Bound states of a waveguide dead end with one lead

· · ↑
A B C

The lettered columns are 1, 1 and 2 wide, and the row is 2 high. The arrow continues its row or column to infinity. With hard walls, bound the eigenvalues λₙ of −∇² below the continuum.

Bounds are rounded outwards (lower ones down, upper ones up). Gaps and binding energies come from the printed numbers.

The lead is 2 wide, so the continuum's edge is π²/4 = 2.467401. Cutting off the lead and separating these pieces, with Neumann conditions on all sides that aren't entirely wall, can only lower any level that lies below the edge:

piece | size | hard on | levels/π²
ABC | 4×2 | left, right, bottom | (1/4)² + (1/4)² = 1/8; too high: (1/2)² + (1/4)² = 5/16

With one value below 1/4, at most one level lies there. Hard walls around ABC give 5/16, too high to show binding.

Cut each lead off. A hard wall at the cut raises the levels. A Robin wall with the coefficient κ = √(t − ε), where t is that lead's threshold, can only lower any level that lies below the energy ε. With ε at the edge, finite elements (Lehmann–Goerisch from below, Ritz from above) bracket the count:

lead kept, in widths | Robin levels ≥ | hard levels ≤ | count | time
0 | 2.092, 4.161 | 3.085 | 0 to 1 | 0.1 s
1/2 | 2.260, 3.568 | 2.541 | 0 to 1 | 0.1 s
3/2 | 2.319, 2.807 | 2.368, 3.366 | 1 | 0.2 s

Putting ε at the level gives the lower bound below, and trial tails that decay at the rate κ give the upper one. Binding is the edge minus the upper bound.

n | κ | lower | upper | binding/edge | gap/binding
1 | 0.3585 | 2.33876 | 2.33880 | 5.21% | 0.031%

So exactly one level lies below the edge. The maps give the trial probabilities in percent (uncertified).

n = 1, with 38% in the lead:
 1 12 49